Barta and Temple with polynomials for a Coulomb-plus-linear potential in a ball

(a) A particle in the unit ball, with ψ = 0 on the boundary, has H = −∇² + V with V = 3/r − 12r (ħ²/2m = 1). E₀ is its lowest energy with angular momentum ℓ = 2. Enclose E₀.
(b) As in (a), with V = 3/r − 30r.

Bounds are rounded outwards (lower ones down, upper ones up), the second level without V is rounded down, and energy variances are rounded up. Gaps and percentages come from the rounded numbers as printed.

(a) Writing ψ = r²Yf(r), with Y a spherical harmonic, makes f a radial function in 7 dimensions, with ∇²f = f″ + 6f′/r and weight r⁶.

If f > 0 inside, Barta's inequality gives E₀ ≥ inf U, where U = Hf/f.

For f = (1 − r)(1 − 2r/3) = 1 − 5r/3 + 2r²/3, Hf = 13/r − 43/3 − 10r + 20r² − 8r³, and
  r(1 − r)(3 − 2r)(U − 53/2) = 39 − 245r/2 + 205r²/2 + 7r³ − 24r⁴ = (r − 2/3)²[(1 − r)(49 + 24r) + 959/288] + (7921/288)(r − 202/267)² ≥ 0
so E₀ ≥ 53/2 = 26.5.

For f = (1 − r)(1 + r/2 − r²) = 1 − r/2 − 3r²/2 + r³, Hf = 6/r + 39/2 − 81r/2 + 9r² + 18r³ − 12r⁴, and
  r(2 + r − 2r²)(U − 142/5) = 12 − 29r/5 − 292r²/5 + 224r³/5 + 24r⁴ = r(r − 2/3)²(384/5 + 24r) + (100/3)(r − 3/5)² + r/15 ≥ 0
so E₀ ≥ 142/5 = 28.4.

Without V the second level of this sector is j² > 82, with j the second zero of the Bessel function of order 5/2. As
  r(V + 9) = 3 + 9r − 12r² = (1 − r)(3 + 12r) ≥ 0
H's second level is E₁ ≥ 82 − 9 = 73 = ρ. If E₁ ≥ ρ, then (H − E₀)(H − ρ) ≥ 0, so a state of mean energy η < ρ and variance σ² gives Temple's bounds η − σ²/(ρ − η) ≤ E₀ ≤ η.

For f = 1 − r/2 − 3r²/2 + r³, (H − 30)f = 6/r − 21/2 − 51r/2 + 54r² − 12r³ − 12r⁴. Averaging over the normalized measure, ⟨rⁿ⟩ = 7/(n + 7). Then
  ‖f‖² = ⟨1 − r − 11r²/4 + 7r³/2 + 5r⁴/4 − 3r⁵ + r⁶⟩ = 1 − 7/8 − 77/36 + 49/20 + 35/44 − 7/4 + 7/13 = 1031/51480
  (f, (H − 30)f) = ⟨6/r − 27/2 − 117r/4 + 177r²/2 − 45r³/4 − 225r⁴/2 + 78r⁵ + 6r⁶ − 12r⁷⟩ = 7 − 27/2 − 819/32 + 413/6 − 63/8 − 1575/22 + 91/2 + 42/13 − 6 = 61/13728
  ‖(H − 30)f‖² = ⟨36/r² − 126/r − 783/4 + 2367r/2 − 2511r²/4 − 2646r³ + 3780r⁴ − 684r⁵ − 1152r⁶ + 288r⁷ + 144r⁸⟩ = 252/5 − 147 − 783/4 + 16569/16 − 1953/4 − 9261/5 + 26460/11 − 399 − 8064/13 + 144 + 336/5 = 1251/11440
so η = 30 + (61/13728)/(1031/51480) = 124635/4124 and σ² = (1251/11440)/(1031/51480) − (915/4124)² < 5.42. Thus E₀ ≥ 124635/4124 − 5.42/(73 − 124635/4124) > 30.095.

So 30.095 ≤ E₀ ≤ 30.222, a gap of 0.38% of the kinetic energy (33.4). Numerically (uncertified) E₀ ≈ 30.1814. On the same scale the lower bounds 26.500, 28.400 and 30.095 miss it by 11%, 5.3% and 0.26%, and the upper by 0.12%.

(b) For f = (1 − r)(1 − r/2) = 1 − 3r/2 + r²/2, Hf = 12/r − 23/2 − 57r/2 + 45r² − 15r³, and
  r(2 − r)(1 − r)(U − 13) = 24 − 49r − 18r² + 77r³ − 30r⁴ = r(r − 3/4)²(32 − 30r) + (375/8)(r − 268/375)² + 22/375 ≥ 0
so E₀ ≥ 13.

For f = (1 − r)(1 + 3r/2 − 7r²/4) = 1 + r/2 − 13r²/4 + 7r³/4, Hf = 47 − 327r/4 − 39r²/4 + 195r³/2 − 105r⁴/2, and
  (1 − r)(4 + 6r − 7r²)(U − 65/4) = 123 − 719r/2 + 689r²/4 + 1105r³/4 − 210r⁴ = (r − 7/10)²[(1 − r)(911/4 + 210r) + 441/20] + (1 − r)(233/400 − r/2) + 31/2000 ≥ 0
so E₀ ≥ 65/4 = 16.25.

As
  r(V + 27) = 3 + 27r − 30r² = (1 − r)(3 + 30r) ≥ 0
H's second level is E₁ ≥ 82 − 27 = 55 = ρ.

For f = 1 − 5r/3 + 2r²/3, (H − 19)f = 13/r − 100/3 + 11r/3 + 112r²/3 − 20r³. Averaging over the normalized measure, ⟨rⁿ⟩ = 7/(n + 7). Then
  ‖f‖² = ⟨1 − 10r/3 + 37r²/9 − 20r³/9 + 4r⁴/9⟩ = 1 − 35/12 + 259/81 − 14/9 + 28/99 = 29/3564
  (f, (H − 19)f) = ⟨13/r − 55 + 611r/9 + 9r² − 718r³/9 + 524r⁴/9 − 40r⁵/3⟩ = 91/6 − 55 + 4277/72 + 7 − 2513/45 + 3668/99 − 70/9 = −1/440
  ‖(H − 19)f‖² = ⟨169/r² − 2600/(3r) + 10858/9 + 6536r/9 − 26959r²/9 + 14464r³/9 + 11224r⁴/9 − 4480r⁵/3 + 400r⁶⟩ = 1183/5 − 9100/9 + 10858/9 + 5719/9 − 188713/81 + 50624/45 + 78568/99 − 7840/9 + 2800/13 = 26357/57915
so η = 19 + (−1/440)/(29/3564) = 5429/290 and σ² = (26357/57915)/(29/3564) − (81/290)² < 55.9. Thus E₀ ≥ 5429/290 − 55.9/(55 − 5429/290) > 17.17.

So 17.17 ≤ E₀ ≤ 18.73, a gap of 4.6% of the kinetic energy (33.7). Numerically (uncertified) E₀ ≈ 18.137. On the same scale the lower bounds 13.00, 16.25 and 17.17 miss it by 15%, 5.6% and 2.9%, and the upper by 1.8%.